CO₃²⁹⁺ as a chain of two pairs: a lower bound from the local energy of a combination of Slater functions

An electron moves around these fixed nuclei, with positions (x, y, z) in bohr:
  1: charge 6 at (0, 0, −1.023)
  2: charge 8 at (0, 0, −0.523)
  3: charge 8 at (0, 0, 0.227)
  4: charge 8 at (0, 0, 0.727)
E is the ground-state energy. In atomic units, without the constant repulsion between the nuclei, H = −∇²/2 + V, where V is the sum over the nuclei of −(charge)/(distance from the nucleus). Write Δ for ∇².
A variational calculation with many Gaussians gives E ≈ −64.46 (computed). The task is to prove a lower bound without a basis set.

Terms that are alike share a coefficient, and are written as sums:
  Σ is over all the nuclei
  Σ_A is over nucleus 1
  Σ_B is over nucleus 2
  Σ_C is over nucleus 3
  Σ_D is over nucleus 4
  Σ_K is over the pair (1, 2), 0.50 apart
  Σ_L is over the pair (3, 4), 0.50 apart
  Σ_M is over the pair (2, 3), 0.75 apart
Inside a sum, a is the electron's distance from the first nucleus and b from the second. So |∇a| = 1 and Δa = 2/a, and c = ∇a·∇b is the cosine of the angle between the directions to the two nuclei. Also r² = x² + y² + z².

For a positive function P, which may have cusps but no kink across a surface, the local energy of φ = P is
  W = Hφ/φ = V − ΔP/(2P).
For any state ψ, integration by parts gives ⟨ψ|H − W|ψ⟩ = ∫|∇ψ − ψ∇φ/φ|²/2 ≥ 0, so E ≥ inf W (Barta's inequality). If P is a linear combination of fixed functions, W ≥ a given bound is one linear constraint on the coefficients for each point, so the best bound comes from linear programs, and needs no integrals. Only a few constraints are active. Adding a multiple of f to P changes W at the rate ((V − W)f − Δf/2)/P. The sum of these rates, weighted by the active constraints' Lagrange multipliers, is the rate at which the best bound starts to change, so it gives the coefficient's sign. The exception is an f that outgrows P far away, as a negative coefficient would then make P negative. Limits are for ε → 0⁺. Where W diverges, the constraint is that its leading coefficient is not negative, and the rates are those of that coefficient. The rates use the printed coefficients. Multipliers and optimized values are only computed. The multipliers add up to 1, apart from those where W diverges, and negligible ones are left out. “Proved” means that P > 0 and W ≥ the bound were verified for all configurations by interval arithmetic on boxes, with 1/r as a coordinate far away, and with each pole bounded through its coefficient. Proved bounds are rounded down, and the gaps and their percentages come from the bounds and E as printed.

Far away, W tends to −k²/2 if P falls off as exp(−kr), so the bound can only approach E if k ≤ √(−2E) ≈ 11.4. Start with equal orbitals on all the nuclei, P = Σ(exp(−10a)). At a nucleus, W has a pole with coefficient 10/P minus the charge. For one nucleus of each kind:
  nucleus 1: P ≈ 1.007, coefficient 3.930
  nucleus 2: P ≈ 1.007, coefficient 1.930
  nucleus 3: P ≈ 1.007, coefficient 1.930
  nucleus 4: P ≈ 1.007, coefficient 1.930
No pole is negative, and E ≥ −87 is proved, which leaves a gap of 23 to the computed E. W is lowest at (0, 0, 0.47), 0.24 from nucleus 3, which is constraint (1).

Each new term comes from a scan of simple ones, with exponents and constants sized from the variational calculation. Every candidate in turn is added, with all the coefficients roughly optimized, and is set aside if that fails or makes them very large. One of the rest is picked by how close its bound comes to the computed E, with a penalty for a long formula. The other candidates shown are sampled afterwards, favouring those that gain, but leaving out any that beat it or nearly tie. Pairs of the candidates shown are tried too, though some may be skipped. A pair is kept only if it looks clearly better than those tried that include the term picked and have no tiny coefficient. The search also tries dropping a term that it added earlier. These tries are reported only when they are adopted.

Round 1. About 130 candidates are tried for a term βf, including these:
  f = Σ_M(exp(−8a − 2b)), Δf = Σ_M((−16/a − 4/b + 68 + 32c) exp(−8a − 2b)).
  f = Σ_D(exp(−10a)/(0.5 + a)), Δf = Σ_D((−20/(a(0.5 + a)) + 100/(0.5 + a) − 2/(a(0.5 + a)²) + 20/(0.5 + a)² + 2/(0.5 + a)³) exp(−10a)).
  f = Σ_M((b² − a²) exp(−15b)), Δf = Σ_M((30a²/b − 90b − 225a² + 60ac + 225b²) exp(−15b)).
  f = Σ_C(a² exp(−10a)), Δf = Σ_C((6 − 60a + 100a²) exp(−10a)). It outgrows P far away, so β ≥ 0.
With all the coefficients optimized again:
  f | rate at (1) | best β | bound
  Σ_M(exp(−8a − 2b)) | −0.032 | no gain (meaning under about 1% of what is left to gain)
  Σ_D(exp(−10a)/(0.5 + a)) | −6.8 | −0.24 | −84.1
  Σ_M((b² − a²) exp(−15b)) | 2.4 | 0.49 | −84.7
  Σ_C(a² exp(−10a)) | 1.0 | 8.1 | −79.7
Keep Σ_C(a² exp(−10a)), so that P = Σ(exp(−10a)) + β Σ_C(a² exp(−10a)).
With β = 8, E ≥ −79.9 is proved, which leaves a gap of 15.
At the optimum, the active constraints are:
  (1) (0, 0, −0.76), 0.24 from nucleus 2: multiplier 0.993
  (2) (0, 0, 0.5), 0.23 from nucleus 4: multiplier 0.007

Round 2. About 130 candidates are tried for a term γf, including these:
  f = Σ_L(b exp(−10a)), Δf = Σ_L((2/b − 20b/a + 100b − 20c) exp(−10a)).
  f = Σ_D(a² exp(−10a)), Δf = Σ_D((6 − 60a + 100a²) exp(−10a)).
  f = Σ_M((a² − b²) exp(−15a)), Δf = Σ_M((−90a + 30b²/a + 225a² − 225b² + 60bc) exp(−15a)).
  f = Σ_L((a − b)² exp(−5a − 5b)), Δf = Σ_L((4(a − b)/a − 10(a − b)²/a − 4(a − b)/b − 10(a − b)²/b + 4(1 − c) + 50(1 + c)(a − b)²) exp(−5a − 5b)).
  f = Σ_M(exp(−8a − 2b)).
  f = Σ_M((a − b)² exp(−5a − 5b)), Δf = Σ_M((4(a − b)/a − 10(a − b)²/a − 4(a − b)/b − 10(a − b)²/b + 4(1 − c) + 50(1 + c)(a − b)²) exp(−5a − 5b)).
  f = Σ_A(a² exp(−30a)), Δf = Σ_A((6 − 180a + 900a²) exp(−30a)).
With all the coefficients optimized again:
  f | best γ | bound
  Σ_L(b exp(−10a)) | no gain
  Σ_D(a² exp(−10a)) | no gain
  Σ_M((a² − b²) exp(−15a)) | 0.49 | −78.5
  Σ_L((a − b)² exp(−5a − 5b)) | no gain
  Σ_M(exp(−8a − 2b)) | −0.40 | −79.5
  Σ_M((a − b)² exp(−5a − 5b)) | −12 | −79.2
  Σ_A(a² exp(−30a)) | −120 | −77.7
Keep Σ_A(a² exp(−30a)), so that P = Σ(exp(−10a)) + β Σ_C(a² exp(−10a)) + γ Σ_A(a² exp(−30a)).
With γ = −100 and β = 12, E ≥ −78 is proved, which leaves a gap of 14.
At the optimum, the active constraints are:
  (1) (0, 0, 0.52), 0.21 from nucleus 4: multiplier 0.68
  (2) (0, 0, 0.33), 0.10 from nucleus 3: multiplier 0.32

Round 3. About 130 candidates are tried for a term δf, including these:
  f = Σ_M((b − a) exp(−10b)), Δf = Σ_M((−2/a + 2/b − 40 + 20a/b − 100a + 100b + 20c) exp(−10b)).
  f = Σ_M((b² − a²) exp(−30b)), Δf = Σ_M((60a²/b − 180b − 900a² + 120ac + 900b²) exp(−30b)).
  f = Σ_L(exp(−5a − 5b)), Δf = Σ_L((−10/a − 10/b + 50 + 50c) exp(−5a − 5b)).
  f = Σ_B(a³ exp(−10a)), Δf = Σ_B((12a − 80a² + 100a³) exp(−10a)). It outgrows P far away, so δ ≥ 0.
With all the coefficients optimized again:
  f | rates at (1), (2) | weighted sum | best δ | bound
  Σ_M((b − a) exp(−10b)) | 2.1, −15 | −3.4 | −0.24 | −77.1
  Σ_M((b² − a²) exp(−30b)) | 0.20, 10 | 3.3 | 0.16 | −77.3
  Σ_L(exp(−5a − 5b)) | 15, 5.2 | 12 | 0.32 | −76.7
  Σ_B(a³ exp(−10a)) | −0.0024, −0.013 | −0.0058 | no gain
Keep Σ_L(exp(−5a − 5b)), so that P = Σ(exp(−10a)) + β Σ_C(a² exp(−10a)) + γ Σ_A(a² exp(−30a)) + δ Σ_L(exp(−5a − 5b)).
With δ = 0.3, γ = −170 and β = 4, E ≥ −77 is proved, which leaves a gap of 13.

Round 4. So far k = 10. Try other values in P = Σ(exp(−ka)) + β Σ_C(a² exp(−ka)) + γ Σ_A(a² exp(−30a)) + δ Σ_L(exp(−0.5ka − 0.5kb)), optimizing the coefficients for each:
  k = 8.1: no bound
  k = 9: −72.4
  k = 9.8: −75.7
  k = 10: −76.7
  k = 11: −82.0
Keep k = 9, so that P = Σ(exp(−9a)) + β Σ_C(a² exp(−9a)) + γ Σ_A(a² exp(−30a)) + δ Σ_L(exp(−4.5a − 4.5b)).
With δ = 0.4, γ = −160 and β = 3, E ≥ −72.6 is proved, which leaves a gap of 8.1.

Round 5. About 130 candidates are tried for a term ηf, including these:
  f = Σ_B(a exp(−9a)), Δf = Σ_B((2/a − 36 + 81a) exp(−9a)).
  f = Σ_L((a + b) exp(−4.5a − 4.5b)), Δf = Σ_L((2/a − 9(a + b)/a + 2/b − 9(a + b)/b − 18(1 + c) + 40.5(1 + c)(a + b)) exp(−4.5a − 4.5b)).
  f = Σ_L(exp(−4.5a − 4.5b)/(a + b)), Δf = Σ_L((−9/(a(a + b)) − 9/(b(a + b)) + 40.5(1 + c)/(a + b) − 2/(a(a + b)²) − 2/(b(a + b)²) + 18(1 + c)/(a + b)² + 4(1 + c)/(a + b)³) exp(−4.5a − 4.5b)).
  f = Σ_K(exp(−4.5a − 4.5b)/(a + b)), Δf = Σ_K((−9/(a(a + b)) − 9/(b(a + b)) + 40.5(1 + c)/(a + b) − 2/(a(a + b)²) − 2/(b(a + b)²) + 18(1 + c)/(a + b)² + 4(1 + c)/(a + b)³) exp(−4.5a − 4.5b)).
  f = Σ_K((a − b) exp(−9a)), Δf = Σ_K((2/a − 2/b − 36 + 18b/a + 81a − 81b + 18c) exp(−9a)).
With all the coefficients optimized again:
  f | best η | bound
  Σ_B(a exp(−9a)) | 0.89 | −70.0
  Σ_L((a + b) exp(−4.5a − 4.5b)) | no gain
  Σ_L(exp(−4.5a − 4.5b)/(a + b)) | no gain
  Σ_K(exp(−4.5a − 4.5b)/(a + b)) | 0.035 | −70.8
  Σ_K((a − b) exp(−9a)) | 0.36 | −70.7
Keep Σ_B(a exp(−9a)), so that P = Σ(exp(−9a)) + β Σ_C(a² exp(−9a)) + γ Σ_A(a² exp(−30a)) + δ Σ_L(exp(−4.5a − 4.5b)) + η Σ_B(a exp(−9a)).
With η = 0.88, δ = 0.7, γ = −150 and β = 3, E ≥ −70.1 is proved, which leaves a gap of 5.6.
At the optimum, the active constraints are:
  (1) (0, 0, −0.735), 0.21 from nucleus 2: multiplier 0.928
  (2) (0, 0, −0.93), 0.093 from nucleus 1: multiplier 0.05
  (3) (0, 0, −0.14), 0.37 from nucleus 3: multiplier 0.02
  (4) (0, 0, 0.37), 0.14 from nucleus 3: multiplier 0.002
  (5) (ε, 0, −0.523), on nucleus 2: the coefficient of 1/ε in W, multiplier 2.3

Round 6. About 120 candidates are tried for a term ζf, including these:
  f = Σ_M(exp(−7.5a − 7.5b)), Δf = Σ_M((−15/a − 15/b + 112.5(1 + c)) exp(−7.5a − 7.5b)).
  f = Σ_B(exp(−30a)), Δf = Σ_B((900 − 60/a) exp(−30a)).
  f = Σ_B(a² exp(−30a)), Δf = Σ_B((6 − 180a + 900a²) exp(−30a)).
  f = Σ_L(b exp(−9a)), Δf = Σ_L((2/b − 18b/a + 81b − 18c) exp(−9a)).
  f = Σ_B(a² exp(−15a)), Δf = Σ_B((6 − 90a + 225a²) exp(−15a)).
  f = Σ_B(a² exp(−9a)), Δf = Σ_B((6 − 54a + 81a²) exp(−9a)).
  f = Σ_M((a² − b²) exp(−15a)).
With all the coefficients optimized again:
  f | best ζ | bound
  Σ_M(exp(−7.5a − 7.5b)) | no gain
  Σ_B(exp(−30a)) | 0.085 | −69.2
  Σ_B(a² exp(−30a)) | −30 | −69.4
  Σ_L(b exp(−9a)) | no gain
  Σ_B(a² exp(−15a)) | 2.5 | −69.5
  Σ_B(a² exp(−9a)) | 3.0 | −69.0
  Σ_M((a² − b²) exp(−15a)) | −0.35 | −69.2
Keep Σ_B(a² exp(−9a)), so that P = Σ(exp(−9a)) + β Σ_C(a² exp(−9a)) + γ Σ_A(a² exp(−30a)) + δ Σ_L(exp(−4.5a − 4.5b)) + η Σ_B(a exp(−9a)) + ζ Σ_B(a² exp(−9a)).
With ζ = 3, η = 0.85, δ = 0.9, γ = −140 and β = 2.2, E ≥ −69.1 is proved, which leaves a gap of 4.6.
The search went further, but those steps are left out, as each gained little or was not proved.

In all, P = Σ(exp(−9a)) + 2.2 Σ_C(a² exp(−9a)) − 140 Σ_A(a² exp(−30a)) + 0.9 Σ_L(exp(−4.5a − 4.5b)) + 0.85 Σ_B(a exp(−9a)) + 3 Σ_B(a² exp(−9a))
gives E ≥ −69.1. The gap is 7.2% of the binding energy, −E.